Delsarte–Yudin bounds for 48 particles on the sphere S⁷ with the Gaussian core exp(−1.2r²)

N = 48 classical particles lie on the unit sphere in ℝ⁸, and r is the chord between two. The energy E sums exp(−1.2r²) over all 1128 pairs, and E₀ is its minimum.

Bounds are rounded outwards (lower ones down, upper ones up). Gaps come from the printed bounds.

With t = x·y = 1 − r²/2, a pair has f(t) = exp(2.4t − 2.4). The zonal polynomials of S⁷ are P₁ = t, P₂ = (8t² − 1)/7, P₃ = (10t³ − 3t)/7, P₄ = (40t⁴ − 20t² + 1)/21, P₅ = (56t⁵ − 40t³ + 5t)/21, … By the addition theorem, each structure factor S_k = 1 + (1/24) Σ_pairs P_k(t) is a sum of squares. For h = Σ c_k P_k,
E = 1152 c₀ − 24 h(1) + Σ_pairs (f − h) + 24 Σ_(k≥1) c_k S_k,
so E₀ ≥ 1152 c₀ − 24 h(1) if h ≤ f and c₁, c₂, … ≥ 0.

Where should h touch f? The uniform moments are ⟨t^j⟩ = 0, 1/8, 0, 3/80, 0, … If S₁ to S_m vanished, a particle's 47 partners would have Σ t^j = 48⟨t^j⟩ − 1 = −1, 5, −1, 4/5, −1, … up to j = m. Rule m, the Gauss or Radau quadrature for these sums, puts w partners at each root t of a polynomial. As f's derivatives are nonnegative, its Hermite interpolant there is an h ≤ f. Each has c_k ≥ 0, and proves E₀ ≥ 24 Σ w f. The last column is the rule's own 1 + Σ w P_(m+1)(t), which no real configuration can make negative. All entries are calculated from the unrounded t and w.
m | polynomial | t (w) | f(t) | lower bound | S_(m+1)
1 | 47t + 1 | −0.021 (47) | 0.08620 | 97.2 | −5.7
2 | (t + 1)(23t − 2) | −1 (4.68), 2/23 (42.32) | 0.008230, 0.1118 | 114.4 | −5.2
3 | 39t² + 7t − 4 | −0.422 (18.66), 0.243 (28.34) | 0.03292, 0.1625 | 125.253 | −0.21
4 | (t + 1)(20t² + 3t − 2) | −1 (0.2), −2/5 (19.23), 1/4 (27.57) | 0.008230, 0.03474, 0.1653 | 125.443 | 1.7
At m = 5, 10t³ + 70t² + 11t − 7 has a root outside (−1, 1). Rule 4 has S₆ = 2.1, S₇ = 0.20, S₈ = 0.79, S₉ = 1.1, S₁₀ = 1.3, and nothing negative up to k = 18, so by duality those degrees add nothing.

For an explicit h of degree 4, round the nodes to −1, −0.4, −0.4, 0.2, 0.2 (doubled where h is tangent). Calculated unrounded and shown to 6 decimals, f's divided differences are
order 0: 0.00823, 0.034735, 0.034735, 0.146607, 0.146607
order 1: 0.044176, 0.083365, 0.186453, 0.351857
order 2: 0.065315, 0.171814, 0.275673
order 3: 0.088749, 0.173099
order 4: 0.070292
h = 0.00823 + 0.044176(t + 1) + 0.065315(t + 1)(t + 0.4) + 0.088749(t + 1)(t + 0.4)² + 0.070292(t + 1)(t + 0.4)²(t − 0.2)
= 0.090482 + 0.218566t + 0.267238t² + 0.201216t³ + 0.070292t⁴
= 0.126523 + 0.278931 P₁ + 0.264586 P₂ + 0.140851 P₃ + 0.036903 P₄.
Here f − h = (t + 1)(t + 0.4)²(t − 0.2)² f⁽⁵⁾(ξ)/120 ≥ 0, h(1) = 0.847794 and E₀ ≥ 125.40.

The best of 1000 numerical descents has, numerically, 20 kinds of site, with t from −0.648 to 0.474. Its verified energy gives 125.443 ≤ E₀ ≤ 125.725. Random positions average 144.92, so the correlation energy (the amount that the upper bound saves) is 19.20. Relative to the correlation energy, the gap is 149% at degree 1, 59% at 2, 2.5% at 3 and 1.5% at 4.

Of the remaining gap of 0.282, Σ (f − h) supplies 58.6% (all shares are uncertified, and from unrounded values). Here the trial's pairs are assigned to the relaxed optimum's nearest shell in t:
r | partners, relaxed | partners, trial | share of gap
1.225 | 27.6 | 29.04 | 47.2%
1.673 | 19.2 | 17.96 | 11.4%
2.000 | 0.20 | 0 | 0%
The S_k supply 41.4%. Forbidding P_k at degree 4 adds the last column to the relative gap. A 0 means zero within the solvers' tolerance.
k | c_k | relaxed S_k | trial S_k | share of gap | loss
1 | 0.281 | 0 | 1.7×10⁻⁸ | under 0.1% | 503%
2 | 0.268 | 0 | 4.3×10⁻⁵ | 0.1% | 147%
3 | 0.145 | 0 | 0.0036 | 4.5% | 57%
4 | 0.0391 | 0 | 0.11 | 36.8% | 0.99%

No slack term can exceed the gap, so a ground state has S₁ ≤ 0.282/(24c₁) ≤ 0.042, or |Σx| ≤ 1.5.